Saturation field of competing exchange on a partly diamond-decorated hyperhoneycomb lattice, J = (−3, 1, 0.5)

Spins 1/2 sit on the infinite hyperhoneycomb lattice with each bond of one kind replaced by a bonded pair of sites, each joined to both its ends. Its 3D cell has eight sites (A1 to A4, B1 to B4), and A2(0,1,0) is A2 shifted by (0,1,0) cells. Each cell's 14 bonds form three symmetry classes:
class 1, J₁ = −3: A1–B3, A1–B4, A2–B1, A2–B2, A3–B1, A3–B2, A4–B3, A4–B4 (making squares)
class 2, J₂ = 1: B1–B2, B3–B4 (making dimers)
class 3, J₃ = 0.5: A1–A2, A1–A2(0,1,0), A3–A4(0,0,−1), A3–A4(1,0,−1) (original bonds, making chains)
H = Σ J Sᵢ·Sⱼ − h Σ Sᶻᵢ counts each bond once, with ħ = 1. Bound h*, the least h at which the fully polarized state is a ground state.

Bounds are rounded outwards (lower ones down, upper ones up). Gaps come from the printed bounds.

Let p₁, p₂, p₃ average the singlet projector Π = 1/4 − S·S by class, and n average ν = 1/2 − Sᶻ. A cell's energy exceeds the polarized state's by 24p₁ − 2p₂ − 2p₃ + 8hn. Since 0 ≤ Πᵢⱼ ≤ νᵢ + νⱼ, and the antiferromagnetic couplings sum to 1 at A1 and 1 at B1, h* ≤ 1.

Give a magnon, or one flipped spin, the amplitudes u = 6, −6, −6, 6, −5, −5, 5, 5 on A1, A2, A3, A4, B1, B2, B3, B4 in every cell. A bond's Π is then (Δu)²/2, and by class Σ(Δu)² is 8 × 1² = 8, 0 and 4 × 12² = 576. So h* ≥ (−3 × 8 + 0.5 × 576)/(2 × 244) = 33/61 > 0.540.

This optimized state lies below the polarized one for h under its entry, by interval arithmetic.
state | h* ≥
one magnon, with Bloch phases (0°, 0°, 0°) per cell | 0.541
A search for compact bound states of two, three or four magnons found none that beats one magnon.

Spread the coefficients of 24p₁ − 2p₂ − 2p₃ + 8hn over a cluster to make an operator W, perhaps with added terms whose weights cancel over equivalent places. If W ≥ 0, then summing its symmetry copies shows that no state lies below the polarized one, so h* ≤ h. Here is one of 6 clusters tried with tuned weights, the best trade-off of bound and simplicity in its size range:
I, a class-3 bond with two of its six neighbours: A1, A2, B1, B2
The table has the best h at which a search by Newton's method certified each, to 0.001, with the number of free weights in brackets.
cluster | sites | equal weights | tuned weights | added pair terms | added three-site terms | gap relative to 0.541 | seconds
I | 4 | 0.691 | 0.542 (1) | none free | none free | 0.18% | 0.3

At h = 0.55, number the sites of I from 1 to 4 and share out these weights evenly:
Π, class 1, total 24: 24 over 2–3, 2–4
Π, class 2, total −2: −2 over 3–4
Π, class 3, total −2: −2 over 1–2
ν, A sites, total 2.2: 2 over 1; 0.2 over 2
ν, B sites, total 2.2: 2.2 over 3, 4
With 1 to 4 flipped spins, W's lowest levels are 0.017, 0.57, 1.2, 4.4. Interval Cholesky factorization proves W ≥ 0.017 outside the polarized state, where it vanishes, so h* ≤ 0.55. The table's 0.542 comes from a separate certificate at that h, with the weights tuned to seven decimals.

The best upper bound is the table's entry for I with tuned weights, whose certificate isn't printed. So 0.541 ≤ h* ≤ 0.542. The two sides are only 0.001 apart.